Quantum bond vibrations in a C₁₇H₁₃⁺ skeleton with two six-membered rings and one seven-membered ring

In a Su–Schrieffer–Heeger model without Coulomb terms, 16 π electrons in all, each of spin ½, move on 17 carbon atoms, bonded along 1–2–3–4–5–6–1, 3–11–10–9–8–7–4, 8–12–13–14–15–16–17–12. The one-electron matrix h has −t on each of the 19 bonds, and each t is the coordinate of its own untruncated oscillator, with the potential (t − 1)²/κ and the quantum ω. In units of an unstrained bond's hopping, κ = 0.6 and ω = 0.1. Enclose the ground energy E, counted from the free oscillators' zero-point energy.

Bounds are rounded outwards (lower ones down, upper ones up), and both terms of a bond's energy are rounded so as to lower it. The tables' gaps come from the printed numbers.

At t = 1, det(x + h) = (x − 1)²(x + 1)²(x¹³ − 17x¹¹ + 111x⁹ − 350x⁷ − 2x⁶ + 548x⁵ + 14x⁴ − 385x³ − 28x² + 83x + 16). The occupied Hückel levels are −2.363, −2.124, −1.703, −1.465, −1.209, −1.000, −1.000, −0.687, which before rounding give −23.100. A Lewis structure that doubles 1–6, 3–11, 4–5, 7–8, 9–10, 12–17, 13–14, 15–16, at t = 1.6, gives E ≤ −8·2.6 = −20.8.

At any geometry the electrons' energy is at least −tr|X| − μ, with X = h − μ, and tr|X| ≤ tr(A + XA⁻¹X)/2 for every matrix A > 0. That is quadratic in the t's, so H lies above a set of softened harmonic oscillators. For μ = 0 and a diagonal A, each atom adds −A/2. A bond gains −ct², with c the mean of 1/A on its two atoms, and its ground energy is −c/(1 − κc) + (ω/2)(√(1 − κc) − 1).
A = 2.1, as in McClelland's bound, gives E ≥ −17·1.05 − 19(0.6667 + 0.0078) = −30.6655. Better, take A = 2 on the 13 atoms with two bonds and 2.4 on the four atoms with three bonds:
nine bonds of type 2–2: c = 1/2, 1 − κc = 7/10, energy −0.7143 − 0.0082
eight bonds of type 2–3: c = 11/24, 1 − κc = 29/40, energy −0.6322 − 0.0075
two bonds of type 3–3: c = 5/12, 1 − κc = 3/4, energy −0.5556 − 0.0067
So E ≥ −(13·2 + 4·2.4)/2 − 9·0.7225 − 8·0.6397 − 2·0.5623 = −30.5447.

From above, relaxing the bonds to t = 1 + κp, with p the bond order, moves the levels to −3.17, −2.89, −2.36, −2.01, −1.63, −1.41, −1.38, −1.00, at an elastic cost of 4.304. From the unrounded levels, that determinant gives E ≤ −27.394, and mixing in states with one phonon and one electron–hole pair gives E ≤ −27.448 (50 ms). The unrounded levels' HOMO–LUMO gap goes from 0.912 to 1.326. The tables give upper minus lower bound relative to the upper bound's gain over Hückel, here 4.348. The choice A = |X|, with μ at the Fermi level, makes the inequality exact at one geometry. At the relaxed one its diagonal is 1.85, 1.80, 2.12, 2.13, 1.79, 1.85, 1.70, 2.11, 1.74, 1.85, 1.74, 2.13, 1.82, 1.87, 1.84, 1.87, 1.82. The first two rows are worked above, and each later bound is a separate certificate with a full matrix A.
A | E ≥ | gap
a number | −30.6655 | 74%
by number of bonds | −30.5447 | 71%
|X| with every t ≈ 1.36 | −27.656 | 4.8%
|X| at the relaxed geometry | −27.614 | 3.8%
optimized (90 ms) | −27.612 | 3.8%

At the relaxed geometry the comparison potential touches the true one and is convex, so for classical nuclei that geometry is the global minimum (to 10⁻⁶ in energy). The optimized A leaves frequencies of 0.67 to 0.86 times ω. Against the determinant it loses 0.218, 1.0% of that in the potential's minimum and 99.0% in zero-point energy, while the phonon admixture gains 0.054. Uncertified:
bonds | Hückel p | relaxed t | mean t in the lower bound
1–2 | 0.72 | 1.44 | 1.44
1–6 | 0.60 | 1.34 | 1.34
2–3 | 0.56 | 1.33 | 1.32
3–4 | 0.48 | 1.29 | 1.29
3–11 | 0.55 | 1.33 | 1.33
4–5 | 0.56 | 1.32 | 1.32
4–7 | 0.56 | 1.34 | 1.34
5–6 | 0.72 | 1.45 | 1.44
7–8 | 0.62 | 1.38 | 1.38
8–9 | 0.58 | 1.35 | 1.35
8–12 | 0.38 | 1.20 | 1.21
9–10 | 0.65 | 1.39 | 1.38
10–11 | 0.66 | 1.40 | 1.40
12–13, 12–17 | 0.61 | 1.37 | 1.37
13–14, 16–17 | 0.68 | 1.41 | 1.40
14–15, 15–16 | 0.66 | 1.40 | 1.39

one change | range of relaxed t | E ≥, relaxed A | E ≥, optimized A | E ≤ | gap
ω = 0.03 | as above | −27.461 | −27.461 | −27.411 | 1.2%
ω = 0.3 | as above | −28.052 | −28.032 | −27.542 | 11%
ω = 0.5 | as above | −28.490 | −28.438 | −27.621 | 18%
ω = 1 | as above | −29.584 | −29.403 | −27.778 | 35%
κ = 0.1 | 1.04 to 1.07 | −23.858 | −23.858 | −23.826 | 4.4%
κ = 0.2 | 1.07 to 1.15 | −24.613 | −24.612 | −24.551 | 4.2%
κ = 0.3 | 1.11 to 1.22 | −25.366 | −25.365 | −25.276 | 4.1%
κ = 1.2 | 1.37 to 1.93 | −32.089 | −32.082 | −31.792 | 3.3%
κ = 1.5 | 1.44 to 2.18 | −34.326 | −34.314 | −33.966 | 3.2%